Binary alloy on the pyrochlore lattice, with V₁, V₂, V₃ and Y

The infinite pyrochlore lattice has sites (0,0,0), (1,1,0), (1,0,1), (0,1,1), repeated with periods (2,2,0), (2,0,2) and (0,2,2), with metric R² = x² + y² + z². Each site has an occupation n = 0 or 1, and H = Σ V nᵢnⱼ + Σ Y nᵢnⱼnₖnₗ, counting each pair once, with couplings labelled by symmetry class. A solute atom has n = 1, and a host atom n = 0. Y acts on every image of the regular tetrahedron (0,0,0), (1,1,0), (1,0,1), (0,1,1) (1/2 per site).

class | R² | example | pairs per site
1 | 2 | (0,0,0) to (1,1,0) | 3
2 | 6 | (0,0,0) to (2,−1,1) | 6
3 | 8 | (0,0,0) to (−2,2,0), no site at its midpoint | 3

Bound the least energy per site E₀ at each concentration θ from 0 to 1/2, for (V₁, V₂, V₃, Y) = (3, 1, 1, −1) and (10, 7, 5, 1).

With spatial averages θ = ⟨n⟩, P = ⟨nᵢnⱼ⟩ and U = ⟨nᵢnⱼnₖnₗ⟩, the energy per site is E = 3V₁P₁ + 6V₂P₂ + 3V₃P₃ + (1/2)YU. An inequality that holds in every state of a small cluster can be averaged over all the cluster's symmetry images. That makes it a linear constraint on these moments in any configuration, periodic or not. Below, a, b, c, … are the values on a cluster's sites, in order, and brackets give the classes of their pairs. Coexisting domains of two structures attain the chord between their points (θ, E). Kanamori's method proves a chord to be E₀ by writing E minus the chord as a sum of nonnegative terms.

For (3, 1, 1, −1), E = 9P₁ + 6P₂ + 3P₃ − (1/2)U. A search of periodic cells suggests these structures, with moments (θ, P₁, P₂, P₃, U):
I: the pure host; (0, 0, 0, 0, 0); E = 0
II: solute atoms only at (0,0,0), (2,2,0), (−1,3,0), (1,5,0), (1,−2,3), (−1,0,3), (2,1,3), (0,3,3), with periods (4,4,0), (4,−4,0), (2,0,6) (48-site cell, space group C2/c); (1/6, 0, 0, 0, 0); E = 0
III: solute atoms only at (0,0,0), (2,3,1), (0,5,1), (1,2,3), with periods (2,0,2), (2,4,−2), (−2,4,2) (16-site cell, space group P2/c); (1/4, 0, 1/16, 1/24, 0); E = 1/2
IV: solute atoms only at (0,−2,−2), (2,0,−2), (1,3,−2), (0,0,0), (2,2,0), (−1,3,0), (1,5,0), (2,−1,1), (0,1,1), (3,2,1), (1,4,1), (0,−1,3), (3,0,3), (−2,1,3), (1,2,3), (1,1,4), with periods (4,4,0), (4,−4,0), (2,0,6) (48-site cell, space group C2/c); (1/3, 1/18, 1/12, 1/18, 0); E = 7/6
V: solute atoms only at (0,0,0), (1,5,0), (1,0,1), (3,2,1), (2,3,1), (0,5,1), (0,2,2), (1,3,2), with periods (2,0,2), (2,4,−2), (−2,4,2) (16-site cell, space group C2/c); (1/2, 1/6, 1/4, 1/6, 0); E = 7/2

On the regular tetrahedron a (0,0,0), b (1,1,0), c (1,0,1), d (0,1,1), add these lines, whose means follow the arrows:
  ab + ac + ad + bc + bd + cd → 6P₁
  −6abcd → −6U
Over 2⁴ states the least sum is 0, so L₁ = P₁ − U ≥ 0.
Chord I–II is exact, as E = (1/2)L₁ + (17/2)P₁ + 6P₂ + 3P₃ ≥ 0.
On the 6-site cluster a (1,1,0), b (2,2,0), c (1,0,1), d (0,1,1), e (2,0,2), f (0,2,2) [ab, ac, ad, cd, ce, df in class 1; ae, af, bc, bd, cf, de in 2; be, bf, ef in 3], the integer N = a+b+c+d+e+f has ⟨N⟩ = 6θ and ⟨N²⟩ = 6θ + 12P₁ + 12P₂ + 6P₃, so (N−1)(N−2) ≥ 0 gives L₂ = 1 − 6θ + 6P₁ + 6P₂ + 3P₃ ≥ 0.
Chord II–III is exact, as E − (6θ − 1) = (1/2)L₁ + L₂ + (5/2)P₁ ≥ 0.
On the sites of L₁, add:
  −(a + b + c + d) → −4θ
  ab + ac + ad + bc + bd + cd → 6P₁
  −3abcd → −3U
Over 2⁴ states the least sum is −1, so L₃ = 1 − 4θ + 6P₁ − 3U ≥ 0.
Chord III–IV is exact, as E − (8θ − 3/2) = L₂ + (1/2)L₃ + U ≥ 0.
On the sites of L₂, N = a+b+c+d+e+f has ⟨N⟩ = 6θ and ⟨N²⟩ = 6θ + 12P₁ + 12P₂ + 6P₃, so (N−2)(N−3) ≥ 0 gives L₄ = 1 − 4θ + 2P₁ + 2P₂ + P₃ ≥ 0.
Chord IV–V is exact, as E − (14θ − 7/2) = (1/2)L₃ + 3L₄ + U ≥ 0.

The formation energies E − (35/2)θ are −35/12 (II), −31/8 (III), −14/3 (IV) and −21/4 (V). A linear program at fixed θ also bounds E₀, starting from the range that the one-site moment leaves each term alone (Fréchet's inequalities). The table gives its bound at the θ of II, III, IV and V as larger clusters are admitted, and the worst gap there, relative to the 31/32 by which V beats a random arrangement with the same θ, which has E = 143/32.

θ | 1/6 | 1/4 | 1/3 | 1/2 | gap
each term alone (Fréchet) | −1/12 | −1/8 | −1/6 | −1/4 | 387%
plus L on ≤ 4 sites | 0 | 0 | 1/2 | 3/2 | 206%
plus L on ≤ 6 sites | 0 | 1/2 | 7/6 | 7/2 | 0

For (10, 7, 5, 1), E = 30P₁ + 42P₂ + 15P₃ + (1/2)U. The candidates are:
I: θ = 0, E = 0
II: θ = 1/6, E = 0
VI: solute atoms only where z ≡ 0 mod 3 (12-site cell, space group I4₁/amd); (1/3, 1/9, 0, 1/9, 0); E = 5
VII: solute atoms only at (0,−2,−2), (2,0,−2), (1,3,−2), (0,0,0), (1,1,0), (−2,2,0), (2,2,0), (−1,3,0), (3,3,0), (0,4,0), (1,5,0), (2,−1,1), (0,1,1), (3,2,1), (1,4,1), (1,−2,3), (0,−1,3), (−1,0,3), (3,0,3), (−2,1,3), (2,1,3), (1,2,3), (0,3,3), (1,1,4), with periods (4,4,0), (4,−4,0), (2,0,6) (48-site cell, space group Cc); (1/2, 2/9, 1/6, 2/9, 0); E = 17

Chord I–II is exact, as E = 30P₁ + 42P₂ + 15P₃ + (1/2)U ≥ 0.
Chord II–VI is exact, as E − (30θ − 5) = 5L₂ + 12P₂ + (1/2)U ≥ 0.
On (2,2,0), (1,0,1), (3,1,2) [all pairs in class 2], (a+b+c−1)(a+b+c−2) ≥ 0 gives L₅ = 1 − 3θ + 3P₂ ≥ 0.
Chord VI–VII is exact, as E − (72θ − 19) = 15L₄ + 4L₅ + (1/2)U ≥ 0.
The formation energies E − (175/2)θ are −175/12 (II), −145/6 (VI) and −107/4 (VII). At θ = 1/2 the linear program's bound, with Fréchet's inequalities always kept, drops from 17 to 12 without L₄ and 15 without L₅. No other single L matters there.

The searches whose results were kept took 0.7 s, with candidate clusters and inequalities already listed.